Weighted clusters for the spin-1/2 XXZ model on the stacked ruby lattice, J = (1, 1, 1), Δ = 1.5

Spins 1/2 sit on the infinite stacked ruby lattice (identical layers directly above each other). Its 3D cell has six sites (A1 to A6), and A4(0,1,0) is A4 shifted by (0,1,0) cells. Each cell's 18 bonds form three symmetry classes:
class 1, J₁ = 1: A1–A3, A1–A6, A2–A4, A2–A5, A3–A6, A4–A5 (in a layer, making triangles)
class 2, J₂ = 1: A1–A2, A1–A4(0,1,0), A2–A3(−1,0,0), A3–A5(0,1,0), A4–A6(−1,0,0), A5–A6 (in a layer, making hexagons)
class 3, J₃ = 1: A1–A1(0,0,1), A2–A2(0,0,1), A3–A3(0,0,1), A4–A4(0,0,1), A5–A5(0,0,1), A6–A6(0,0,1) (between layers, making chains)
H = Σ J (SˣᵢSˣⱼ + SʸᵢSʸⱼ + Δ SᶻᵢSᶻⱼ) counts each bond once, with Δ = 1.5 and ħ = 1. Bound the ground-state energy per site, e.

Bounds are rounded outwards (lower ones down, upper ones up). Unless stated otherwise, gaps and percentages come from the printed numbers.

Let t₁, t₂, t₃ be the means of ⟨SˣSˣ + SʸSʸ⟩ over each class and z₁, z₂, z₃ those of ⟨SᶻSᶻ⟩ over each class. Then e = t₁ + t₂ + t₃ + 1.5 z₁ + 1.5 z₂ + 1.5 z₃. One bond splits by its total Sᶻ, with levels −0.875, 0.125, 0.375. Term by term, e ≥ −3 × 0.875 = −2.6250.

Any state bounds e from above. These repeat a unit along the given cell vectors, perhaps with commuting or disjoint gates on top, so that interval arithmetic can evaluate them on the infinite lattice.
optimized unit | repeated by | e ≤
twelve unentangled spins | (1,0,0) (0,1,1) (0,0,2) | −0.875 + 10⁻⁶
twelve spins with 36 commuting gates exp(−iθSᶻSᶻ), one a bond, in local axes | (1,0,0) (0,1,1) (0,0,2) | −0.9854
two 12-site clusters | (1,0,1) (1,−2,1) (0,0,2) | −0.9415
two 12-site clusters joined by six 4-site gates | (1,0,1) (1,−2,1) (0,0,2) | −0.9765

For Anderson's cluster bound, spread one cell's total couplings, 6 for t₁, 6 for t₂, 6 for t₃, 9 for z₁, 9 for z₂ and 9 for z₃, over the matching terms in a cluster, to make an operator W. Averaged over its symmetry copies, ⟨W⟩ = 6e in the ground state, so e ≥ λ/6 for its lowest eigenvalue λ. The weights can be tuned, and other terms added with weights that cancel over equivalent places, since neither changes that average. These are five of 37 clusters tried with tuned weights, each the best trade-off of bound and simplicity in its size range, except IV, picked as a weaker contrast:
I, A1 with its six neighbours: A1, A3, A6, A1(0,0,1), A1(0,0,−1), A2, A4(0,1,0)
II, A1 with its six neighbours and two further sites: A1, A3, A6, A1(0,0,1), A1(0,0,−1), A2, A4(0,1,0), A1(0,0,2), A1(0,0,−2)
III, A1 with its six neighbours and five further sites: A1, A2, A4(0,1,0), A3(−1,0,0), A6(−1,1,0), A5(−1,1,0), A3, A6, A1(0,0,1), A1(0,0,−1), A1(0,0,2), A1(0,0,−2)
IV, a square with eight of its 16 neighbours: A1, A2, A2(0,0,1), A1(0,0,1), A5, A6, A5(0,0,1), A6(0,0,1), A3, A4, A3(0,0,1), A4(0,0,1)
V, A1 with its six neighbours and seven further sites: A1, A2, A4(0,1,0), A3(−1,0,0), A6(−1,1,0), A5(−1,1,0), A3, A6, A1(0,0,1), A1(0,0,−1), A5, A5(0,1,0), A4, A2(0,1,0)

The table has certified lower bounds on e, with the number of free weights in brackets. The gap is from a row's best bound to the best trial state's energy, relative to that energy's magnitude, 0.9854.
cluster | sites | bonds by class | equal weights | tuned weights | added pair terms | added four-site terms | gap | seconds
I | 7 | 3+2+2 | −1.2318 | −1.0988 (2) | none free | none free | 12% | 0.5
II | 9 | 3+2+4 | −1.3645 | −1.0919 (4) | −1.0786 (6) | −1.0785 (8) | 9.4% | 0.9
III | 12 | 3+6+4 | −1.3607 | −1.0841 (8) | −1.0623 (18) | not run | 7.8% | 4
IV | 12 | 12+4+6 | −1.3664 | −1.2666 (4) | −1.2665 (6) | not run | 29% | 3
V | 14 | 9+8+2 | −1.2762 | −1.0858 (14) | −1.0638 (46) | not run | 8.0% | 38
On III, tuned weights close 74% of the gap from −1.3607 and added pair terms 5.8%. The 9 sites of II beat the 12 of IV by 0.188.

Number the sites of III from 1 to 12. Each row's terms share its weight evenly.
for | terms | equal weight | mean in a ground state of that W | tuned weight
t₁ | 1–7, 1–8 | 4 | 0.000 | 5.34
t₁ | 7–8 | 2 | −0.500 | 0.66
t₂ | 1–2, 1–3 | 2 | −0.214 | 5.18
t₂ | 2–4, 3–5 | 2 | −0.292 | 0.81
t₂ | 4–6, 5–6 | 2 | −0.274 | 0.01
t₃ | 1–9, 1–10 | 3 | −0.150 | 5.28
t₃ | 9–11, 10–12 | 3 | −0.425 | 0.72
z₁ | 1–7, 1–8 | 6 | 0.000 | 6.28
z₁ | 7–8 | 3 | −0.250 | 2.72
z₂ | 1–2, 1–3 | 3 | −0.158 | 8.91
z₂ | 2–4, 3–5 | 3 | −0.185 | −0.11
z₂ | 4–6, 5–6 | 3 | −0.175 | 0.2
z₃ | 1–9, 1–10 | 4.5 | −0.117 | 9.06
z₃ | 9–11, 10–12 | 4.5 | −0.233 | −0.06
Equal weights let t₁ be −0.500 on 7–8 but 0.000 on the equivalent 1–7. Tuning gives these two terms the weights 0.66 and 2.7, and both means become −0.095 in a mixture of the tuned W's lowest states. For total Sᶻ = 0, 1, 2, 3, 4, W's lowest levels are −6.5070, −6.5061, −6.5028, −6.4893, −6.4444, and no other sector goes below the least of them. With these rounded weights, interval Cholesky factorization proves W ≥ −6.5071, so e ≥ −1.0846. The table's −1.0841 comes from a separate certificate, with the weights tuned to seven decimals.

That optimum still tells apart operators that the lattice makes equivalent. Added terms equalize the sets (a), (b) and (c) in turn, each the best of up to four tried, using five of the ten further free weights.
set | added terms | mean just before its turn | weight
(a) | Sᶻ₁Sᶻ₄, Sᶻ₁Sᶻ₅ | 0.143 | −1.98
(a) | Sᶻ₂Sᶻ₃ | 0.188 | 0.85
(a) | Sᶻ₂Sᶻ₆, Sᶻ₃Sᶻ₆ | 0.170 | 1.23
(a) | Sᶻ₄Sᶻ₅ | 0.150 | −0.1
(b) | Sᶻ₁Sᶻ₁₁, Sᶻ₁Sᶻ₁₂ | 0.144 | −1.53
(b) | Sᶻ₉Sᶻ₁₀ | 0.185 | 1.53
(c) | Sᶻ₁Sᶻ₆ | −0.131 | 1.69
(c) | Sᶻ₂Sᶻ₅, Sᶻ₃Sᶻ₄ | −0.162 | −1.69
The 14 earlier weights are now 5.26, 0.74, 5.81, 0.12, 0.07, 5.45, 0.55, 6.43, 2.57, 9.01, 0.21, −0.22, 9.96, −0.96. With this rounding, W ≥ −6.3972, so e ≥ −1.0662, a gain of 0.0184. With unrounded weights, the three steps bring 44%, 31% and 25% of the gain. The table's −1.0623 comes from a separate certificate, with all 18 free weights tuned to seven decimals.

The best lower bound is the table's entry for III with added pair terms, whose certificate isn't printed. So −1.0623 ≤ e ≤ −0.9854, which is 0.1104 to 0.1873 below the unentangled state's −0.875.
uncertified mean | optimum of cluster III | best trial state | difference × coefficient in e
t₁ | −0.0954 | −0.0433 | 0.0521
t₂ | −0.1682 | −0.0785 | 0.0897
t₃ | −0.1636 | −0.0809 | 0.0827
z₁ | −0.0730 | −0.0768 | −0.0057
z₂ | −0.1747 | −0.2222 | −0.0713
z₃ | −0.1756 | −0.2228 | −0.0708
The last column adds up to 0.0767, which differs from cluster III's gap of 0.0769 owing to rounding.

Retuning cluster III, without added terms, at other values of Δ gives these bounds, beside some of its uncertified means:
Δ | e ≥ | z₁ | z₂ | z₃
0 | −0.7158 | −0.03 | −0.05 | −0.05
0.5 | −0.7886 | −0.04 | −0.06 | −0.06
1 | −0.8912 | −0.06 | −0.12 | −0.12
2 | −1.3235 | −0.08 | −0.21 | −0.21
2.5 | −1.5833 | −0.08 | −0.23 | −0.23
3.5 | −2.1306 | −0.08 | −0.24 | −0.24
Used as a trial state at another Δ, the original ground state has energy e + (z₁ + z₂ + z₃)(Δ − 1.5), which can't be below that row's bound. Since e ≤ −0.9854, Δ = 3.5 gives z₁ + z₂ + z₃ ≥ (−2.1306 + 0.9854)/2 ≥ −0.573 and Δ = 0.5 gives z₁ + z₂ + z₃ ≤ (−0.7886 + 0.9854)/(−1) ≤ −0.196.